Ground-state bootstrap of an anharmonic well in a magnetic field

A spinless particle of unit mass and charge moves in ℝ², with ħ = 1, in a uniform field B = 2 across the plane. H = ½(p − A)² + V, with A = ½B(−y, x) and
  V = x⁴ − y² + 0.5y⁴ + 0.5x²y + 0.5y.
Bound the ground energy E₀ on both sides.

Bounds, including those on V and trial energies, are rounded outwards (lower ones down, upper ones up). Widths, growth factors and percentages come from the printed numbers, and keep two significant digits.

Expanded,
  H = 0.5p_x² + 0.5p_y² − xp_y + yp_x + x⁴ + 0.5y⁴ + 0.5x²y + 0.5x² − 0.5y² + 0.5y.
Means are averaged over the symmetry x → −x with complex conjugation. The equations of motion are
  i[H, x] = p_x + y
  i[H, y] = p_y − x
  i[H, p_x] = p_y − 4x³ − xy − x
  i[H, p_y] = −p_x − 2y³ − 0.5x² + y − 0.5
and stationarity gives
  O = x: ⟨p_x⟩ + ⟨y⟩ = 0
  O = p_y: −⟨p_x⟩ − 2⟨y³⟩ − 0.5⟨x²⟩ + ⟨y⟩ − 0.5 = 0
  O = xy: ⟨xp_y⟩ + ⟨yp_x⟩ − ⟨x²⟩ + ⟨y²⟩ = 0
  O = xp_x: ⟨p_x²⟩ + ⟨xp_y⟩ + ⟨yp_x⟩ − 4⟨x⁴⟩ − ⟨x²y⟩ − ⟨x²⟩ = 0
  O = yp_y: ⟨p_y²⟩ − ⟨xp_y⟩ − ⟨yp_x⟩ − 2⟨y⁴⟩ − 0.5⟨x²y⟩ + ⟨y²⟩ − 0.5⟨y⟩ = 0
No operator lowers the ground energy, so ⟨O†[H, O]⟩ ≥ 0:
  O = x − iy: −⟨xp_y⟩ + ⟨yp_x⟩ + ⟨x²⟩ + ⟨y²⟩ + 1 ≥ 0
  O = p_x + ip_y: −⟨p_x²⟩ − ⟨p_y²⟩ + 4⟨x³p_y⟩ − 2⟨y³p_x⟩ − 0.5⟨x²p_x⟩ + ⟨xyp_y⟩ + ⟨xp_y⟩ + ⟨yp_x⟩ − 0.5⟨p_x⟩ + 6⟨x²⟩ + 3⟨y²⟩ + 0.5⟨y⟩ ≥ 0
  O = p_x − ip_y: ⟨p_x²⟩ + ⟨p_y²⟩ − 4⟨x³p_y⟩ + 2⟨y³p_x⟩ + 0.5⟨x²p_x⟩ − ⟨xyp_y⟩ − ⟨xp_y⟩ − ⟨yp_x⟩ + 0.5⟨p_x⟩ + 6⟨x²⟩ + 3⟨y²⟩ + 0.5⟨y⟩ ≥ 0
  O = p_x − ix: −⟨p_x²⟩ + ⟨xp_y⟩ − ⟨yp_x⟩ − 4⟨x⁴⟩ − ⟨x²y⟩ + 5⟨x²⟩ + 0.5⟨y⟩ + 1 ≥ 0
  O = p_y − iy: −⟨p_y²⟩ + ⟨xp_y⟩ − ⟨yp_x⟩ − 2⟨y⁴⟩ − 0.5⟨x²y⟩ + 4⟨y²⟩ − 0.5⟨y⟩ ≥ 0
Products of x and p are Weyl-ordered.

The lowest Landau level and V ≥ −1.107, which a sum of squares proves, give E₀ ≥ −0.107. With mixed moments, H equals 0.47 + v†Gv, where the positive pivots of G's Gaussian elimination show that it is a sum of squares:
  v = (ip_y, p_x, y², x², y, ix, 1), G = [0.5, 0.365, −0.31, 0.193, 0.415, −0.5, 0.284; 0.365, 0.5, 0, 0, 0.5, −0.702, 0; −0.31, 0, 0.5, 0, 0, −0.017, −0.533; 0.193, 0, 0, 1, 0.25, 0.01, −0.246; 0.415, 0.5, 0, 0.25, 0.566, −0.7, −0.06; −0.5, −0.702, −0.017, 0.01, −0.7, 0.992, 0.015; 0.284, 0, −0.533, −0.246, −0.06, 0.015, 0.647], pivots ≈ 0.50, 0.23, 0.089, 0.099, 0.0028, 0.0056, 0.018
So E₀ ≥ 0.47.

By themselves, squares O†O with O above weight 2 add nothing, since their leading terms can't cancel. They count in the rows that impose both ⟨O†O⟩ ≥ 0 and ⟨O†[H, O]⟩ ≥ 0. The weights are 1 for x and y and 2 for each momentum. The table has the least and greatest ⟨H⟩ that the constraints allow, for all O up to a weight, from exactly checked semidefinite duals. The width between them is relative to E₀ − min V ≈ 1.87.

constraints | free moments | lower | upper | width | seconds
squares only | 16 | 0.50 | none | — | 0.02
both, weight 2 | 13 | 0.50 | 1.57 | 0.57 | 0.04
both, weight 3 | 27 | 0.7554 | 0.89 | 0.072 | 0.1
both, weight 4 | 43 | 0.76479 | 0.7679 | 0.0017 | 0.4
both, weight 5 | 70 | 0.76491489 | 0.7649218 | 3.7×10⁻⁶ | 2
both, weight 6 | 99 | 0.76491548 | 0.76491552 | 2.1×10⁻⁸ | 10

A trial state with 46 oscillator states a mode gives E₀ ≤ 0.76491550. With constraints left out at weight 4, each bound's distance from the opposite end of the best interval, [0.76491548, 0.76491550], grows by the factor in brackets:

restriction | lower | upper
momenta appear in no product | 0.726 (×310) | 1.54 (×260)
no product of two momenta | 0.76436 (×4.4) | 0.779 (×4.7)
no O above weight 2 mixes variables | 0.7634 (×12) | 0.784 (×6.4)
⟨O†[H, O]⟩ ≥ 0 only to weight 3, stationarity kept | 0.7569 (×64) | 0.89 (×42)
⟨O†O⟩ only to weight 3 | 0.7618 (×25) | 0.848 (×28)

With ⟨H⟩ at most the trial state's energy, the constraints bound other means, beside uncertified values.

mean of | certified at weight 4 | an optimum with squares only
L = xp_y − yp_x | [0.6619, 0.6653] | 0.64
x² + y² | [1.2083, 1.2106] | 1.38
y | [−0.8025, −0.7997] | −0.40
x² − y² | [−0.6424, −0.6407] | −0.67
(x² + y²)² | [2.3193, 2.3253] | 2.17

The trial states (x + iy)ᵐ exp(−(x² + y²)/4v) have energies
  m = 0: 0.25/v + 4.5v² ≤ 1.239 at v = 0.3
  m = 1: 0.5/v − 1 + 13.5v² ≤ 1.836 at v = 0.26
At B = 0, weight 4 and a trial state put the ground energy in [0.46593, 0.46625], so the diamagnetic shift is in [0.298665, 0.298986]. Keeping the zero-field state adds B²⟨x² + y²⟩/8 ≈ 0.602, which is 100% above the shift's upper bound. In other fields, at weight 4:

B | E₀ | ⟨xp_y − yp_x⟩
1 | [0.5461, 0.5528] | [0.287, 0.298]
3 | [1.07693, 1.07783] | [1.1556, 1.1592]
4 | [1.44654, 1.44714] | [1.7320, 1.7344]